Which occupied and virtual blocks of T1 and T2 matter: two C–H σ bonds and one C–O σ bond of 1,2-dioxetane with its C2–H7 and C2–H8 bonds stretched to 1.40 Å

1,2-dioxetane (C₂H₄O₂, SMILES C1COO1, with its heavy atoms numbered from the left), with its C2–H7 and C2–H8 bonds stretched from 1.09 to 1.40 Å. Bond lengths in Å: C2–O3 1.44. We keep 6 electrons in 6 localized RHF/6-31G orbitals, and freeze the other 26. Filled in the mean field: 1 = σ(C2–O3), 2 = σ(C2–H8), 3 = σ(C2–H7). Empty: 4 = σ*(C2–H8), 5 = σ*(C2–H7), 6 = σ*(C2–O3).

H = Σ h_pq E_pq + ½ Σ (pq|rs)(E_pq E_rs − δ_qr E_ps), where E_pq = a_p†a_q + b_p†b_q, and a and b annihilate up and down electrons. Our bounds are for this finite model, defined by these rounded integrals, with h_pq = h_qp, (pq|rs) = (qp|rs) = (rs|pq) and all others zero. Repulsion integrals under 15 were replaced by their mean field. All energies are in millihartree.
h11 = −3243, h22 = −2628, h33 = −2628, h44 = −2101, h55 = −2101, h66 = −2292, h12 = −75, h13 = −75, h14 = −44, h15 = −44, h16 = −205, h23 = −132, h24 = −379, h25 = −46, h26 = −73, h34 = −46, h35 = −379, h36 = −73, h45 = 22, h46 = −16, h56 = −16
(11|11) = 805, (11|22) = 360, (11|33) = 360, (11|44) = 373, (11|55) = 373, (11|66) = 670, (22|22) = 598, (22|33) = 358, (22|44) = 572, (22|55) = 363, (22|66) = 406, (33|33) = 598, (33|44) = 363, (33|55) = 572, (33|66) = 406, (44|44) = 588, (44|55) = 371, (44|66) = 419, (55|55) = 588, (55|66) = 419, (66|66) = 640
(16|16) = 177, (23|23) = 16, (24|24) = 162, (25|25) = 18, (26|26) = 25, (34|34) = 18, (35|35) = 162, (36|36) = 25, (45|45) = 19, (46|46) = 24, (56|56) = 24
(11|16) = −103, (11|24) = 97, (11|26) = 36, (11|35) = 97, (11|36) = 36, (11|45) = −30, (11|46) = 25, (11|56) = 25, (22|14) = 22, (22|16) = 77, (22|23) = 20, (22|34) = 31, (22|35) = 93, (22|56) = −21, (33|15) = 22, (33|16) = 77, (33|23) = 20, (33|24) = 93, (33|25) = 31, (33|46) = −21, (44|14) = 18, (44|16) = 78, (44|34) = 25, (44|35) = 101, (44|56) = −17, (55|15) = 18, (55|16) = 78, (55|24) = 101, (55|25) = 25, (55|46) = −17, (66|16) = −19, (66|24) = 119, (66|26) = 20, (66|35) = 119, (66|36) = 20, (66|45) = −25
(16|24) = 38, (16|35) = 38, (23|24) = 16, (23|35) = 16, (24|35) = 46, (25|45) = 15, (26|46) = 22, (34|45) = 15, (36|56) = 22

We want the energy E of the lowest singlet to within 0.07, using only some blocks of the three-index conditions. A block takes each factor from one class of the mean field's orbitals: occupied (o), {1,2,3}; virtual (v), {4,5,6}. The variational 2-RDM (two-electron reduced density matrix) lower bound, or bootstrap, is a semidefinite program. Its unknowns are the one- and two-body moments (expectation values), and it minimizes ⟨H⟩ under conditions that the true state meets. The moments that it finds, the minimizer, need not be those of any state. They can be taken real, and averaged over spin rotations. We start with the sum rules ⟨N⟩ = 6, ⟨E_pq N⟩ = 6⟨E_pq⟩ and ⟨S²⟩ = 0, and with ⟨O†O⟩ ≥ 0 for every O that removes two electrons (the P condition), adds two (Q) or moves one (G). At each step we try further conditions, shortlist them, and from that list keep the cheapest that meets the target, or else the cheapest that gains at least nine tenths as much as the best. A new block can be a matrix of its own, or share one with other blocks, which adds the entries between them. If it joins the last matrix that we kept, we count only the rise in cost.

For orbital 1, say, α1 = a1†a1, β1 = b1†b1, α1′ = 1 − α1, n1 = E11, m1 = 2 − n1, S1 is its spin, and z1 and d1 project on zero and double occupation. A configuration lists the number of electrons in each orbital. The upper bound comes from a trial state, here the lowest singlet eigenvector, at −10787.190. Its main configurations, with their weights rounded down, are 222000 94.9%, 202200 1.8%, 220020 1.8%, 022002 0.71%, 211110 0.18%, 112101 0.08%. Numbers are computed in floating point unless they are called proved. Proved bounds are rounded outwards. Unproved energies and gains can be off by 1 in their last digit, as we round them so that they add up. Working uses the printed numbers, an expectation value given without working uses the unrounded moments, and a 0 may be a small number rounded.

Step 1. P, Q and G give −10789.924, which leaves a gap of 2.734. We show a few of the moments, rounded, in units of 10⁻⁵. We mostly pick ones that differ a lot from the trial state's, or that a test below depends on.
moment | meaning | trial state | minimizer
d6 | σ*(C2–O3) doubly occupied | 788 | 926
m1m2 | holes in σ(C2–O3) times holes in σ(C2–H8) | 177 | 1581
m1m3 | holes in σ(C2–O3) times holes in σ(C2–H7) | 177 | 1581
m3n5 | holes in σ(C2–H7) times electrons in σ*(C2–H7) | 8066 | 8543
S1·S6 | spin correlation of σ(C2–O3) and σ*(C2–O3) | −135 | −122
E54² | a pair from σ*(C2–H8) to σ*(C2–H7) | 561 | 1635
E52E43 | electrons from σ(C2–H8) to σ*(C2–H7) and from σ(C2–H7) to σ*(C2–H8) | 4874 | 6932
Against the trial state, the minimizer changes the terms of H that move no electrons by +4.11. Among the others, it saves most on moving two electrons from σ(C2–H8) and σ(C2–H7) to σ*(C2–H8) and σ*(C2–H7) (−0.91), then a pair from σ(C2–H8) to σ*(C2–O3) (−0.72), then a pair from σ(C2–H7) to σ*(C2–O3) (−0.72).
With K = n4 + n5 + n6 electrons excited, ⟨K(K − 1)⟩/⟨K⟩ would be 1 for double excitations alone. It is 1.07 in the trial state and 1.74 in the minimizer, whose excitations come in larger bunches.

To find the numbered tests, we scan thousands of simple three-index inequalities at the minimizer, and pick a few that it breaks, favouring short ones with a large estimated gain.

Erdahl's T2 condition is ⟨O†O + OO†⟩ ≥ 0 for any sum O of products of a creator followed by two annihilators. The three-body terms cancel.
(1) This tests a diagonal element of T2 on σ(C2–O3) and σ*(C2–O3), with u = b6†a1a6, writing (u,v) for ⟨u†v + vu†⟩.
(u,u) = ⟨α1α6β6′ + α1′α6′β6⟩ = ⟨½ n6 − d6 + ⅔ S1·S6⟩ = ½(1962) − 926 + ⅔(−122) ≈ −26.3, which is impossible. The trial state gives 2.

T1 is like T2, but for products of three annihilators.
(2) This tests the amplitude for moving a pair from σ*(C2–H8) to σ*(C2–H7) with the T1 operators u = a3a5b5, v = a3a4b4 and w = a3a6b6.
(u,u) = ⟨α3α5β5 + α3′α5′β5′⟩ = ⟨½ m3 + d5 − ½ m3n5⟩ = ½(4483) + 2071 − ½(8543) = 41
(v,v) = ⟨α3α4β4 + α3′α4′β4′⟩ = ⟨½ m3 + d4 − ½ m3n4⟩ = ½(4483) + 2071 − ½(1482) = 3571.5
(w,w) = ⟨α3α6β6 + α3′α6′β6′⟩ = ⟨½ m3 + d6 − ½ m3n6⟩ = ½(4483) + 926 − ½(1546) = 2394.5
(u,v) = ⟨a5†b5†b4a4⟩ = ⟨½ E54²⟩ = ½(1635) = 817.5
(u,w) = ⟨a6†b6†b5a5⟩ = ⟨½ E65²⟩ = ½(830) = 415
(v,w) = ⟨a6†b6†b4a4⟩ = ⟨½ E64²⟩ = ½(830) = 415
For O = 7u − v − w, (O,O) = 49(41) + 3571.5 + 2394.5 − 14(817.5) − 14(415) + 2(415) = −8450, which is impossible. The trial state gives 3959.

A condition's cost is its number of Lagrange multipliers: one for an equation or inequality, and r(r + 1)/2 for each spin block with r rows, which makes 2034 for P, Q and G. Its least eigenvalue is that of its matrix at the current minimizer, in the moments' units, with a row for each distinct product of operators. Its gain is the rise in the bound when we add it and solve again.
condition | cost | least eigenvalue | gain
T1 on ooo | 37 | 95522 | 0.000
T1 on oov | 423 | −368 | 0.749
T1 on ovv | 423 | −279 | 1.016
T1 on vvv | 37 | 95493 | 0.000
T2 on o†oo | 423 | −143 | 0.014
T2 on o†ov | 1863 | −289 | 0.920
T2 on o†vv | 423 | 95302 | 0.000
T2 on v†oo | 423 | 95413 | 0.000
T2 on v†ov | 1863 | −379 | 1.073
T2 on v†vv | 423 | −216 | 0.068
We keep T1 on ovv, and the gap falls to 1.718.

Step 2.
moment | meaning | trial state | minimizer
d6 | σ*(C2–O3) doubly occupied | 788 | 854
m1m2 | holes in σ(C2–O3) times holes in σ(C2–H8) | 177 | 919
m1m3 | holes in σ(C2–O3) times holes in σ(C2–H7) | 177 | 919
m1n6 | holes in σ(C2–O3) times electrons in σ*(C2–O3) | 3207 | 3448
E42E53 | electrons from σ(C2–H8) to σ*(C2–H8) and from σ(C2–H7) to σ*(C2–H7) | −8628 | −9807
⟨K(K − 1)⟩/⟨K⟩ is 1.36, against 1.07 in the trial state.

(3) This tests the amplitude for moving a pair from σ(C2–H8) to σ*(C2–H8) with the T1 operators u = a1b1a6, v = a2b2a6 and w = a4b4a6.
(u,u) = ⟨α1β1α6 + α1′β1′α6′⟩ = ⟨½ n6 + z1 − ½ m1n6⟩ = 11
(v,v) = ⟨α2β2α6 + α2′β2′α6′⟩ = ⟨½ n6 + z2 − ½ m2n6⟩ = 2479
(w,w) = ⟨α4β4α6 + α4′β4′α6′⟩ = ⟨1 − n4 − ½ n6 + d4 + ½ n4n6⟩ = 97141
(u,v) = ⟨a2†b2†b1a1⟩ = ⟨½ E21²⟩ = 48
(u,w) = ⟨a4†b4†b1a1⟩ = ⟨½ E41²⟩ = 703
(v,w) = ⟨a4†b4†b2a2⟩ = ⟨½ E42²⟩ = −13808
For O = 20u − 5v − w, (O,O) = 400(11) + 25(2479) + 97141 − 200(48) − 40(703) + 10(−13808) = −12284, which is impossible. The trial state gives 19825.

(4) This tests the amplitude for moving an electron from σ(C2–O3) to σ*(C2–O3) with the T2 operators u = b6†a1a6 and v = b1†a1a6.
(u,u) = ⟨α1α6β6′ + α1′α6′β6⟩ = ⟨½ n6 − d6 + ⅔ S1·S6⟩ = ½(1878) − 854 + ⅔(−140) ≈ −8.3, which is already impossible
(v,v) = ⟨α1β1′α6 + α1′β1α6′⟩ = ⟨½ m1 − z1 + ⅔ S1·S6⟩ = ½(1854) − 795 + ⅔(−140) ≈ 39
(u,v) = ⟨b6†b1α1′ − b6†b1α6⟩ = ⟨−½ E61n6 + ½ E61m1⟩ = −½(−172) + ½(−204) = −16
For O = 2u + v, (O,O) = 4(−8.3) + 39 + 4(−16) ≈ −58, which is impossible. The trial state gives 7.1.

From here on we list a block on its own only if its least eigenvalue is negative, and among the six lowest for single blocks. We try only a few shared matrices: up to five that add a block to the last matrix that we kept and, from step 3, up to two that pair new blocks of the other type, T1 or T2. Where there are more to choose from, we compare their least eigenvalues, and favour low ones. We solve with 12 conditions, and list 6.
condition | cost | least eigenvalue | gain
T1 on oov | 423 | −76 | 0.131
T2 on o†ov | 1863 | −60 | 0.211
T2 on v†ov | 1863 | −58 | 0.253
T1 on ovv and ooo in one matrix | 262 | −94 | 0.465
T1 on ovv and oov in one matrix | 1233 | −173 | 0.611
T1 on ovv and vvv in one matrix | 262 | −11 | 0.049
We keep T1 on ovv and oov in one matrix, and the gap falls to 1.107.

Step 3. The unit is now 10⁻⁴.
moment | meaning | trial state | minimizer
d6 | σ*(C2–O3) doubly occupied | 79 | 85
m1n6 | holes in σ(C2–O3) times electrons in σ*(C2–O3) | 321 | 340
n4n6 | electrons in σ*(C2–H8) times electrons in σ*(C2–O3) | 17 | 66
n5n6 | electrons in σ*(C2–H7) times electrons in σ*(C2–O3) | 17 | 66
E52E43 | electrons from σ(C2–H8) to σ*(C2–H7) and from σ(C2–H7) to σ*(C2–H8) | 487 | 628
⟨K(K − 1)⟩/⟨K⟩ is 1.27, against 1.07 in the trial state.

(5) This tests the amplitude for moving an electron from σ(C2–O3) to σ*(C2–O3) with the T2 operators u = b6†a1a6 and v = b1†a1a6.
(u,u) = ⟨α1α6β6′ + α1′α6′β6⟩ = ⟨½ n6 − d6 + ⅔ S1·S6⟩ = ½(185) − 85 + ⅔(−13) ≈ −1.2, which is already impossible
(v,v) = ⟨α1β1′α6 + α1′β1α6′⟩ = ⟨½ m1 − z1 + ⅔ S1·S6⟩ = ½(182) − 79 + ⅔(−13) ≈ 3.3
(u,v) = ⟨b6†b1α1′ − b6†b1α6⟩ = ⟨−½ E61n6 + ½ E61m1⟩ = −½(−14) + ½(−15) = −0.5
For O = 4u + v, (O,O) = 16(−1.2) + 3.3 + 8(−0.5) = −19.9, which is impossible. The trial state gives 1.8.

(6) This tests the amplitude for moving a pair from σ(C2–H7) to σ*(C2–H7) with the T1 operators u = a1b1a6, v = a3b3a6 and w = a5b5a6.
(u,u) = ⟨α1β1α6 + α1′β1′α6′⟩ = ⟨½ n6 + z1 − ½ m1n6⟩ = ½(185) + 79 − ½(340) = 1.5
(v,v) = ⟨α3β3α6 + α3′β3′α6′⟩ = ⟨½ n6 + z3 − ½ m3n6⟩ = ½(185) + 200 − ½(73) = 256
(w,w) = ⟨α5β5α6 + α5′β5′α6′⟩ = ⟨1 − n5 − ½ n6 + d5 + ½ n5n6⟩ = 10000 − 434 − ½(185) + 202 + ½(66) = 9708.5
(u,v) = ⟨a3†b3†b1a1⟩ = ⟨½ E31²⟩ = ½(13) = 6.5
(u,w) = ⟨a5†b5†b1a1⟩ = ⟨½ E51²⟩ = ½(111) = 55.5
(v,w) = ⟨a5†b5†b3a3⟩ = ⟨½ E53²⟩ = ½(−2762) = −1381
For O = 20u − 5v − w, (O,O) = 400(1.5) + 25(256) + 9708.5 − 200(6.5) − 40(55.5) + 10(−1381) = −621.5, which is impossible. The trial state gives 1983.

We solve with 12 conditions, and list 6.
condition | cost | least eigenvalue | gain
T2 on o†ov | 1863 | −1.8 | 0.040
T2 on v†ov | 1863 | −4.0 | 0.180
T1 on ovv, oov and ooo in one matrix | 487 | −6.0 | 0.497
T1 on ovv, oov and vvv in one matrix | 487 | −9.2 | 0.451
T2 on o†vv and v†ov in one matrix | 3987 | −6.9 | 0.356
T2 on o†ov and v†oo in one matrix | 3987 | −6.8 | 0.431
We keep T1 on ovv, oov and ooo in one matrix, and the gap falls to 0.610.

Step 4. The unit is now 10⁻⁵.
moment | meaning | trial state | minimizer
d6 | σ*(C2–O3) doubly occupied | 788 | 815
n4n6 | electrons in σ*(C2–H8) times electrons in σ*(C2–O3) | 168 | 468
n5n6 | electrons in σ*(C2–H7) times electrons in σ*(C2–O3) | 168 | 468
S1·S6 | spin correlation of σ(C2–O3) and σ*(C2–O3) | −135 | −139
E52E43 | electrons from σ(C2–H8) to σ*(C2–H7) and from σ(C2–H7) to σ*(C2–H8) | 4874 | 6053
Against the trial state, the minimizer changes the terms of H that move no electrons by +1.37. Among the others, it saves most on moving two electrons from σ(C2–H8) and σ(C2–H7) to σ*(C2–H8) and σ*(C2–H7) (−0.57), then two electrons from σ(C2–O3) and σ(C2–H8) to σ*(C2–H8) and σ*(C2–O3) (−0.28), then two electrons from σ(C2–O3) and σ(C2–H7) to σ*(C2–H7) and σ*(C2–O3) (−0.28).

(7) This tests the amplitude for moving an electron from σ(C2–H8) to σ*(C2–O3) with the T2 operators u = b6†a1a6 and v = b2†a1a6.
(u,u) = ⟨α1α6β6′ + α1′α6′β6⟩ = ⟨½ n6 − d6 + ⅔ S1·S6⟩ = ½(1805) − 815 + ⅔(−139) ≈ −5.2, which is already impossible
(v,v) = ⟨α1β2′α6 + α1′β2α6′⟩ = ⟨½ m1 − ¼ m1m2 − ¼ m1n6 + ¼ m2n6 + ⅓ S1·S2 + ⅓ S1·S6 + ⅓ S2·S6⟩ = ½(1757) − ¼(477) − ¼(3280) + ¼(546) + ⅓(−12) + ⅓(−139) + ⅓(−1) ≈ 25.1
(u,v) = ⟨b6†b2α1′ − b6†b2α6⟩ = ⟨−½ E62n6 + ⅓ E62m1 − ⅙ E61E12⟩ = −½(13) + ⅓(39) − ⅙(9) = 5
For O = 6u − v, (O,O) = 36(−5.2) + 25.1 − 12(5) ≈ −222, which is impossible. The trial state gives 66.

We solve with 10 conditions, and list 5.
condition | cost | least eigenvalue | gain
T2 on o†ov | 1863 | −17 | 0.013
T2 on v†ov | 1863 | −38 | 0.093
T1 on ovv, oov, ooo and vvv in one matrix | 552 | −31 | 0.086
T2 on o†vv and v†ov in one matrix | 3987 | −49 | 0.166
T2 on o†ov and v†ov in one matrix | 7371 | −42 | 0.149
We keep T2 on o†vv and v†ov in one matrix, and the gap falls to 0.444.

Step 5.
moment | meaning | trial state | minimizer
d6 | σ*(C2–O3) doubly occupied | 788 | 809
m2n5 | holes in σ(C2–H8) times electrons in σ*(C2–H7) | 486 | 409
n4n5 | electrons in σ*(C2–H8) times electrons in σ*(C2–H7) | 387 | 293
E61m1 | an electron from σ(C2–O3) to σ*(C2–O3), times holes in σ(C2–O3) | −137 | −158
E42E53 | electrons from σ(C2–H8) to σ*(C2–H8) and from σ(C2–H7) to σ*(C2–H7) | −8628 | −9152

(8) This tests the amplitude for moving an electron from σ(C2–O3) to σ*(C2–O3) with the T2 operators u = b6†a1a6, v = b1†a1a6 and w = b6†a4a6.
(u,u) = ⟨α1α6β6′ + α1′α6′β6⟩ = ⟨½ n6 − d6 + ⅔ S1·S6⟩ = ½(1810) − 809 + ⅔(−142) ≈ 1.3
(v,v) = ⟨α1β1′α6 + α1′β1α6′⟩ = ⟨½ m1 − z1 + ⅔ S1·S6⟩ = ½(1749) − 764 + ⅔(−142) ≈ 15.8
(w,w) = ⟨α4α6β6′ + α4′α6′β6⟩ = ⟨½ n6 − d6 + ⅔ S4·S6⟩ = ½(1810) − 809 + ⅔(1) ≈ 97
(u,v) = ⟨b6†b1α1′ − b6†b1α6⟩ = ⟨−½ E61n6 + ½ E61m1⟩ = −½(−148) + ½(−158) = −5
(u,w) = ⟨a4†a1α6 − a4†a1β6⟩ = ⟨−⅙ E41n6 − ⅓ E61E46⟩ = −⅙(4) − ⅓(−21) ≈ 6.3
(v,w) = ⟨−a1†b6†b1a4⟩ = ⟨⅙ E64m1 − ⅓ E61E14⟩ = ⅙(52) − ⅓(13) ≈ 4.3
For O = 14u + 4v − w, (O,O) = 196(1.3) + 16(15.8) + 97 + 112(−5) − 28(6.3) − 8(4.3) ≈ −166, which is impossible. The trial state gives 211.

We solve with 9 conditions, and list 4.
condition | cost | least eigenvalue | gain
T2 on o†vv, v†ov and o†oo in one matrix | 2934 | −13 | 0.087
T2 on o†vv, v†ov and o†ov in one matrix | 7209 | −12 | 0.066
T2 on o†vv, v†ov and v†oo in one matrix | 2934 | −3.9 | 0.014
T2 on o†vv, v†ov and v†vv in one matrix | 2934 | −5.0 | 0.021
We keep T2 on o†vv, v†ov and o†oo in one matrix, and the gap falls to 0.357.

Step 6. The unit is now 10⁻⁴.
moment | meaning | trial state | minimizer
m1 | holes in σ(C2–O3) | 171 | 174
n6 | electrons in σ*(C2–O3) | 176 | 181
n4n5 | electrons in σ*(C2–H8) times electrons in σ*(C2–H7) | 39 | 34
E52E43 | electrons from σ(C2–H8) to σ*(C2–H7) and from σ(C2–H7) to σ*(C2–H8) | 487 | 518
E61E42 | electrons from σ(C2–O3) to σ*(C2–O3) and from σ(C2–H8) to σ*(C2–H8) | −589 | −614

We solve with 7 conditions, and list 3.
condition | cost | least eigenvalue | gain
T2 on o†vv, v†ov, o†oo and o†ov in one matrix | 8910 | −2.3 | 0.188
T2 on o†vv, v†ov, o†oo and v†oo in one matrix | 3744 | −0.17 | 0.012
T2 on o†vv, v†ov, o†oo and v†vv in one matrix | 3744 | −1.1 | 0.048
We keep T2 on o†vv, v†ov, o†oo and o†ov in one matrix, and the gap falls to 0.169.

Step 7. The unit is now 10⁻⁵.
moment | meaning | trial state | minimizer
m2 | holes in σ(C2–H8) | 4254 | 4281
m3 | holes in σ(C2–H7) | 4254 | 4281
n4n5 | electrons in σ*(C2–H8) times electrons in σ*(C2–H7) | 387 | 362
E42E53 | electrons from σ(C2–H8) to σ*(C2–H8) and from σ(C2–H7) to σ*(C2–H7) | −8628 | −8773
E61E42 | electrons from σ(C2–O3) to σ*(C2–O3) and from σ(C2–H8) to σ*(C2–H8) | −5893 | −5985
Against the trial state, the minimizer changes the terms of H that move no electrons by +0.436. Among the others, it saves most on moving two electrons from σ(C2–H8) and σ(C2–H7) to σ*(C2–H8) and σ*(C2–H7) (−0.134), then two electrons from σ(C2–O3) and σ(C2–H8) to σ*(C2–H8) and σ*(C2–O3) (−0.070), then two electrons from σ(C2–O3) and σ(C2–H7) to σ*(C2–H7) and σ*(C2–O3) (−0.070).

We solve with 5 conditions, and list 2.
condition | cost | least eigenvalue | gain
T2 on o†vv, v†ov, o†oo, o†ov and v†oo in one matrix | 5445 | −15 | 0.066
T2 on o†vv, v†ov, o†oo, o†ov and v†vv in one matrix | 5445 | −6.6 | 0.075
We keep T2 on o†vv, v†ov, o†oo, o†ov and v†vv in one matrix, and the gap falls to 0.094.

We stop here, at our limit of seven steps.

T2′ extends T2 by letting each of its two squares add its own single annihilators, on any of the same orbitals, to O.
These seven additions cost 23419, and fall short of the target. Leaving out each matrix in turn would lose 0.015 and 0.516. For comparison, P, Q and G would leave 0.524 with all of T1 at a cost of 2695, or 0.051 with all of T2′ at a cost of 30201.

For the conditions that we kept, the Lagrange multipliers write H as a constant plus terms with nonnegative expectation values (a sum-of-squares certificate, too long to print). Rounding them and the trial state, checking in exact arithmetic and rounding the result outwards proves −10787.284 ≤ E ≤ −10787.189.
Evaluating the certificate in the trial state shows where the remaining gap is, rounded so as to add up: 0.001 in P, 0.001 in Q, 0.043 in G, 0.006 in T1 on ovv, oov and ooo in one matrix and 0.043 in T2 on o†vv, v†ov, o†oo, o†ov and v†vv in one matrix.